Three spinless fermions in a tilted box with two barriers, in one dimension

Three spinless fermions (ħ = m = 1) move in the continuum between hard walls at x = ±4, in the potential v(x) = 2χ[−1.75, −1.25] + 0.1x + 0.5χ[1.25, 1.75], where χ is 1 on its interval and 0 elsewhere. They have the Gaussian repulsion w(r) = 0.5 exp(−4r²). E is the lowest level, and E′ the second level.

Bounds, including those on one-particle levels and Onsager's cost, are rounded outwards (lower ones down, upper ones up). Tabulated gaps come from the printed numbers.

The lowest one-particle levels are:
orbital | free wavenumber | energy to first order in v | certified at least
1 | (1/8)π | 0.07711 + 0.21566 | 0.22400
2 | (1/4)π | 0.30843 + 0.26392 | 0.40995
3 | (3/8)π | 0.69396 + 0.02010 | 0.77568
4 | (1/2)π | 1.23370 + 0.15625 | 1.43983
5 | (5/8)π | 1.92766 + 0.27851 | 2.18434
Dropping w gives E ≥ 0.22400 + 0.40995 + 0.77568 = 1.40963.

Onsager: w is positive definite, so the three particles with countercharges 0.5, 0.4 and 0.4 at −2.75, −0.25 and 2.25 have energy ≥ 0, self-terms included. In place of their repulsion, v gains 0.5w(|x + 2.75|) + 0.4w(|x + 0.25|) + 0.4w(|x − 2.25|), at a cost of ½(3 + 0.5² + 0.4² + 0.4²)w(0) + 0.36w(2.5) + 0.2w(5) ≤ 0.893. The new levels give E ≥ 0.313 + 0.519 + 0.881 − 0.893 = 0.820, worse than dropping w.

A preliminary trial state gives E ≤ 1.42. Bazley's inequality w ≥ P[P(w + c)⁻¹P]⁻¹P − c holds for any projection P and shift c > 0. If P keeps the orbital products with energy under the cutoff 1.42 + 3c, all others stay at or above 1.42, and a finite matrix gives the bound. Projected singly, the pairs in the orbitals (1,2,3), even or odd under exchange, would trade means for harmonic means:
pair | number | ⟨w⟩ | 1/⟨1/(w + 0.3)⟩ − 0.3
(1,2) odd | 1 | 0.0681 − 0.0662 ≈ 0.0019 | 0.0013
(1,3) odd | 1 | 0.0439 − 0.0404 ≈ 0.0035 | 0.0024
(2,3) odd | 1 | 0.039 − 0.035 ≈ 0.004 | 0.003
First order is about 1.40963 + 0.0019 + 0.0035 + 0.004 ≈ 1.419. The cutoff 2.32 keeps two states and gives 1.416. The best trial state's main configurations in the first eight orbitals have these uncertified weights.
orbitals | energy | in that matrix's lowest state | in the best trial state
(1,2,3) | 0.22400 + 0.40995 + 0.77568 = 1.40963 | 1.0000 | 0.9999
all others | – | under 0.0005 | 0.0001

Rayleigh–Ritz gives upper bounds, and gaps are relative to w's effect, 0.00922.
c | cutoff | states | lower | upper | gap | time
0.3 | 2.32 | 2 | 1.4160 | 1.4192 | 35% | 40 ms
0.5 | 2.92 | 5 | 1.4169 | 1.4191 | 24% | 40 ms
1 | 4.42 | 13 | 1.4178 | 1.4191 | 14% | 40 ms
2 | 7.42 | 38 | 1.41839 | 1.41894 | 6.0% | 40 ms
5 | 16.42 | 174 | 1.41872 | 1.41888 | 1.7% | 70 ms
10 | 31.42 | 524 | 1.418784 | 1.418855 | 0.77% | 0.20 s
20 | 61.42 | 1585 | 1.418789 | 1.418853 | 0.69% | 1.9 s
So 1.418789 ≤ E ≤ 1.418853. Even without w, the enclosures of the orbital energies would leave a gap of 6.2×10⁻⁵. The trial state has ⟨Σw⟩ ≈ 0.00887 and largest natural occupations 1.000, 1.000, 1.000, under 0.001.

The same method encloses the other states.
state | bound without w | main orbitals and weight | lower | upper | minus E
second level | 2.07378 | (1,2,4), over 99% | 2.093474 | 2.093572 | [0.674621, 0.674783]
third level | 2.43951 | (1,3,4), over 99% | 2.464014 | 2.464110 | [1.045161, 1.045321]

Other repulsions give:
w | E | E′ − E
0.05 exp(−4r²) | [1.41058, 1.41066] | [0.66515, 0.66534]
0.125 exp(−4r²) | [1.41198, 1.41205] | [0.66677, 0.66694]
0.25 exp(−4r²) | [1.41428, 1.41436] | [0.66941, 0.66960]
0.75 exp(−4r²) | [1.42314, 1.42323] | [0.67964, 0.67988]